A Delsarte–Yudin test of the axes through an eigenspace embedding of the Johnson graph J(10, 3) as a ground state of 1/r⁴ on ℝP³⁴

N = 120 undirected axes in ℝ³⁵ act as classical particles. Two at an angle θ have the distance r = sin θ. The energy E sums 1/r⁴ over all 7140 pairs, and E₀ is its minimum. The candidate is the axes through the vertices of the Johnson graph J(10, 3), which is distance-regular with intersection array {21, 12, 5; 1, 4, 9}, projected on the eigenspace 3 of its adjacency matrix and normalized.

Bounds are rounded outwards (lower ones down, upper ones up).

A vertex has 21, 63, 35 others at graph distances 1, 2, 3. The eigenvalue equation for the inner products t_i at distance i reads 21t₁ = 3, 1 + 8t₁ + 12t₂ = 3t₁, 4t₁ + 12t₂ + 5t₃ = 3t₂, so they are 1/7, −1/7, 1/7. Their squares sum to 24/7 over all vertices, which confirms the dimension 120/(24/7) = 35. For axes these inner products are squared.

With t = cos²θ, a pair has f(t) = 1/(1 − t)². The zonal polynomials of ℝP³⁴ are P₁ = (35t − 1)/34, P₂ = (481t² − 74t + 1)/408, P₃ = (22919t³ − 7995t² + 585t − 5)/15504, … Decimals are calculated from unrounded values, and then rounded.
t | partners n | f | P₁ | P₂ | P₃
1/49 | 119 | 2401/2304 | −1/119 | −31/40817 | 9323/38000627
So E/N = ½ Σ n f = 285719/4608. The candidate's structure factors S_k = 1 + Σ n P_k are S₁ = 0, S₂ = 312/343, S₃ = 328656/319333, so it's a 1-design. Any configuration's S_k are sums of squares, and for h = Σ c_k P_k,
2E/N = 120c₀ − h(1) + Σ n (f − h) + Σ_(k≥1) c_k S_k.
A bound needs h ≤ f and c₁, c₂, … ≥ 0.

Equality needs h to touch f at the candidate's value of t, tangentially. That takes degree 1, which the design's strength covers. At t = 1/49, f = 2401/2304 and f′ = 117649/55296, so the tangent is h = 146461/138240 + (285719/138240) P₁. The slack f − h = (2401/55296)(t − 1/49)²(73 − 49t)/(1 − t)² is nonnegative on [0, 1).

Hence E₀/N ≥ (120c₀ − h(1))/2 = (120 × 146461/138240 − 2401/768)/2. Both slack sums vanish exactly on the candidate, so it is a ground state, and 62.00499 ≤ E₀/N ≤ 62.00500. Newton's products have no negative coefficient on P₁, P₂, …, so the proof works for every f with nonnegative derivatives: the candidate is universally optimal in Cohn and Kumar's sense.